Lower bounds from spin-reflection positivity for a C₁₁H₁₁ non-Kekulé triradical with one square in the Pariser–Parr–Pople model

The molecule is C₁₁H₁₁, with the SMILES [CH2]C(=C)C(C1=CC=C1)=C([CH2])[CH2]. Its 11 carbons, numbered in that order, have one π orbital each, and the 11 bonds are 1–2–3, 4–5–6–7–8, 9–10, 2–4, 4–9, 5–8 and 9–11. The Hamiltonian is H = −t Σ hᵢⱼ + U Σ nᵢ↑nᵢ↓ + Σ Vᵢⱼ(nᵢ − 1)(nⱼ − 1), where hᵢⱼ = Σσ (c†ᵢσ cⱼσ + h.c.) hops along a bond. Here t = 2.4 eV and U = 11.13 eV. The geometry is idealized as flat, with bonds of 1.4 Å, regular rings, radial bonds from the rings and 120° angles in the chains; 1–2–4–5, 2–4–5–8 and 2–4–9–10 are trans. The last sum has each pair of atoms once. At r Å apart, Vᵢⱼ is the Mataga–Nishimoto form U/(1 + Ur/14.4) rounded to 0.01 eV, which at the shortest distances gives 5.35 eV at 1.40 Å, 4.40 eV at 1.98 Å and 3.87 eV at 2.425 Å.

E(M) is the lowest energy of this finite lattice model with 11 π electrons and Sᶻ = M, that is, with total spin at least M. We certify these energies and the spin gap.

Bounds are rounded outwards (lower ones down, upper ones up), unless marked ≈. Differences and percentages come from the printed numbers, and errors marked < are rounded up.

Atoms 1, 3, 4, 6, 8, 10 and 11 form one sublattice, against four in the other, and we start from half the difference, M = 3/2. Exchange particles and holes for the down spins, with a sign on one sublattice. A state becomes a 330×330 matrix W, indexed by the occupations a of seven up electrons and b of seven down holes. H acts as L(W) = TW + WT + D∘W, where T is the spinless hopping, ∘ multiplies entries, and D(a, b) = ½Σᵢⱼ Vᵢⱼ(aᵢ − bᵢ)(aⱼ − bⱼ) with Vᵢᵢ = 11.13 eV. Moving one electron from atom 1 to 2 costs D = 11.13 − 5.35 = 5.78 eV. The matrix V has no eigenvalue below 4.50 eV, so the cross term −a·Vb is minus a Gram matrix.

Replacing a Hermitian W by |W| can't raise that term and changes no other, so some lowest state has W₀ ⪰ 0 (Lieb). If W ≻ 0 and L(W) ⪰ eW, then E(3/2) tr(W₀W) = tr(W₀L(W)) ≥ e tr(W₀W). This matrix form of Barta's bound needs only 330×330 factorizations for 108,900 amplitudes. The Hückel levels are ±5.623, ±4.353, ±3.394, ±1.130 and 0 (three times) eV. W = 1 has L(W) = 2T, so the lowest seven give e ≈ 2×(−14.500) = −29.000 eV. The best determinant found gives −16.44308 eV and a converged Lanczos vector −17.78062 eV. Errors below are measured from the latter, as shares of the correlation energy between the two, 1.33754 eV.

The matrix exp(−βT) is a projected spin-density-wave state, and multiplying its entries by exp(−gD), a Jastrow factor, keeps it positive (β and g are in 1/eV). With tr W² = 1 and δ = 10⁻⁷ added to the diagonal, the largest e and the Rayleigh quotient bracket E(3/2) (a dash is below −100):

β | g = 0 | g = 0.02 | g = 0.05 | g = 0.07 | g = 0.1
0.15 | [−21.2, −13.0] | [−21.7, −12.3] | [−22.5, −11.1] | [−23.0, −10.2] | [−23.7, −9.0]
0.3 | [−71, −16.0] | [−27.5, −16.0] | [−19.6, −15.5] | [−20.1, −15.0] | [−21.0, −13.9]
0.4 | [–, −16.1] | [−56, −16.5] | [−19.8, −16.6] | [−19.2, −16.3] | [−20.1, −15.5]
0.7 | [–, −15.4] | [–, −16.2] | [−33, −17.09] | [−22.8, −17.26] | [−20.0, −17.01]
1.5 | [–, −14.5] | [–, −15.6] | [−54, −16.83] | [−40, −17.24] | [−32, −17.31]
3 | [–, −14.2] | [–, −15.4] | [−76, −16.6] | [−80, −17.07] | [−89, −17.23]

The best lower bound here, at β = 0.4 and g = 0.07, errs by 106%, and the best upper bound, at β = 1.5 and g = 0.1, by 35%. The latter state's own lower bound is worse than that of W = 1. Lanczos vectors grown from W = 1 needn't be positive, so δ is tuned for their lower bounds.

steps | least eigenvalue of W | δ | E(3/2) ≥ | error | E(3/2) ≤ | error
4 | −0.03 | 0.1 | −21.96 | 312% | −14.990 | 209%
8 | −0.01 | 0.1 | −19.93 | 161% | −17.271 | 38%
12 | −0.01 | 0.3 | −23.53 | 430% | −17.655 | 9.4%
16 | −0.001 | 0.03 | −22.35 | 342% | −17.7709 | 0.73%
24 | −10⁻⁴ | 0.001 | −18.50 | 54% | −17.78053 | 0.0067%
32 | −2×10⁻⁶ | 10⁻⁴ | −17.835 | 4.1% | −17.78062 | <0.0008%

After 88 Lanczos steps, W's eigenvalues begin 0.867, 0.223, 0.201, 0.182 and 0.176. With δ = 10⁻⁹ it proves −17.78064 ≤ E(3/2) ≤ −17.78062 eV, in 1.2 s. Other sectors go the same way.

M | size of W | free electrons | E(M) ≥ | E(M) ≤ | E(M) − E(M − 1)
1/2 | 462 | −29.000 | −17.7807 | −17.7806 | –
3/2 | 330 | −29.000 | −17.7807 | −17.7806 | [−0.0001, 0.0001]
5/2 | 165 | −26.740 | −16.4539 | −16.4538 | [1.3267, 1.3269]
7/2 | 55 | −19.952 | −12.1164 | −12.1163 | [4.3374, 4.3376]
9/2 | 11 | −11.246 | −6.7119 | −6.7118 | [5.4044, 5.4046]
11/2 | 1 | 0.000 | 0.0000 | 0.0000 | [6.7118, 6.7119]

So E(3/2) belongs to a quartet, no state lies more than 0.0001 eV below it, and the lowest state of higher spin is 1.3267 to 1.3269 eV above it, against 2.260 eV for free electrons.